⁵⁵Co in the f7/2–p3/2–f5/2–p1/2 shell model with a Gaussian force

⁵⁵Co is modelled as seven protons outside an inert ⁴⁸Ca core, in the finite basis of the orbits 0f7/2, 1p3/2, 0f5/2 and 1p1/2 at ε = 0, 3.5, 4.7 and 6 MeV. They interact only through the force v exp(−r₁₂²/b²), for oscillator orbitals of length b, with v = −24 MeV in spin singlets and 12 MeV in triplets. Bound the ground-state energy E, the lowest of 7,531 levels.

Bounds are rounded outwards (lower ones down, upper ones up). Gaps come from the printed numbers, and each set of other percentages is rounded to sum to 100%, counting any unlisted rest.

Some diagonal elements of the interaction V, in MeV:
f7/2–f7/2, J = 0, 2, 4, 6: −1.21, −0.30, −0.06, 0.05
f7/2–p3/2, J = 2…5: −0.73, 0.11, −0.15, 0.43
f7/2–f5/2, J = 1…6: 0.87, 0.46, 0.43, −0.14, 0.31, −1.29
p3/2–p3/2, J = 0, 2: −1.33, −0.18
p3/2–f5/2, J = 1…4: 0.60, 0.21, 0.15, −0.42
f5/2–f5/2, J = 0, 2, 4: −0.69, −0.17, 0.05
Between J = 0 pairs in f7/2, p3/2, f5/2, p1/2, V ≈ [−1.21, −0.49, −1.80, −0.42; −0.49, −1.33, −0.50, −1.25; −1.80, −0.50, −0.69, −0.26; −0.42, −1.25, −0.26, −0.45].

Average over all determinants of (f7/2)⁷. Pair counts times means of the unrounded V are 21·(−0.093) for f7/2–f7/2. With Σε = 0, this centroid gives E ≤ −1.95.

H is the sum over 21 pairs of V + (ε₁ + ε₂)/6, whose lowest eigenvalues are at least −2.630 (J = 0), −1.593 (J = 2), −1.031 (J = 4) and −0.937 (J = 6). So E ≥ 21·(−2.630) ≥ −55.23. By Sasaki's bound one pair state holds at most (7 − 1)/2 = 3 pairs, so filling the multiplets gives E ≥ 3·(−2.630) + 15·(−1.593) + 3·(−1.031) ≥ −34.88.

Minimizing ⟨H⟩ over two-body density matrices that obey necessary conditions gives a lower bound. Coupled to good angular momentum, the matrix has 94 entries. D, Q and G require ⟨O†O⟩ ≥ 0 for O = aa, a†a† and a†a, and T1 and T2 require ⟨O†O + OO†⟩ ≥ 0 for a†a†a† and a†a†a, in blocks labelled by the rank of O. Where a row's optimum clearly violates a block not yet imposed, one is named.
conditions | blocks, largest size | E ≥ | gap | violated eigenvalue | time
D | 7, 8 | −55.23 | 1545% | G(1): −2.7 | 20 ms
DQ | 14, 8 | −55.14 | 1543% | G(1): −2.5 | 40 ms
DG | 15, 13 | −3.83 | 29% | Q(2): −0.018 | 60 ms
DQG | 22, 13 | −3.81 | 29% | T1(7/2): −0.024 | 60 ms
+T1 | 31, 28 | −3.55 | 21% | T2(3/2): −0.019 | 0.2 s
+T2 | 41, 89 | −3.38 | 16% | – | 2 s
From above, Hartree–Fock (0.1 s) gives −2.09 and diagonalization (7,531 states, 0.3 s) gives −2.84. So −3.38 ≤ E ≤ −2.84 MeV, with the lower bound from the +T2 row, whose own certificate isn't printed. Gaps to that upper bound are shares of 3.39 MeV, the depth of V's lowest eigenvalue.

In the trial state, the DQG certificate's squares make up its gap of 0.97 MeV (G 85%, D 13%, Q 2%). Of its 8 G blocks, these matter most. Listed, from unrounded values, are the lowest eigenvalue at the DQ optimum, the MeV lost if the block is dropped, its squares' value in the trial state, and the main transitions in its leading square.
block | eigenvalue | loss | value | transitions
(1) | −2.50 | 13 | 0.41 | 55% f5/2→f7/2, 12% p3/2→p3/2, 11% f7/2→f7/2
(3) | −2.50 | 0.48 | 0.30 | 29% p3/2→f7/2, 26% p1/2→f7/2, 16% f7/2→f7/2
(2) | −1.81 | 0.19 | 0.07 | 50% f5/2→f7/2, 11% p3/2→f7/2, 10% p3/2→f5/2
(4) | −1.81 | 0.010 | 0.01 | 82% f5/2→f7/2, 8% p3/2→f7/2, 7% p1/2→f7/2

The orbits' occupations (uncertified), and the number of pairs in the fullest J = 0 state, with I the total spin:
optimum | f7/2 | p3/2 | f5/2 | p1/2 | pairs | ⟨I²⟩
DQ | 4.00 | 1.03 | 1.60 | 0.37 | 21.00 | −405.8
DQG | 6.75 | 0.06 | 0.18 | 0.02 | 1.30 | 0.2
+T1 | 6.61 | 0.12 | 0.23 | 0.04 | 1.27 | 1.6
+T2 | 6.60 | 0.11 | 0.26 | 0.02 | 1.40 | 0.8
Hartree–Fock | 6.98 | 0.001 | 0.02 | <0.001 | 0.75 | 15.8
diagonalization | 6.83 | 0.03 | 0.13 | 0.01 | 0.78 | 15.8

With ⟨H⟩ ≤ −2.84 added, the last rung proves that the lowest state has, on average, 6.20 to 6.95 nucleons in f7/2, 0.00 to 0.46 in p3/2, 0.02 to 0.63 in f5/2 and 0.00 to 0.20 in p1/2.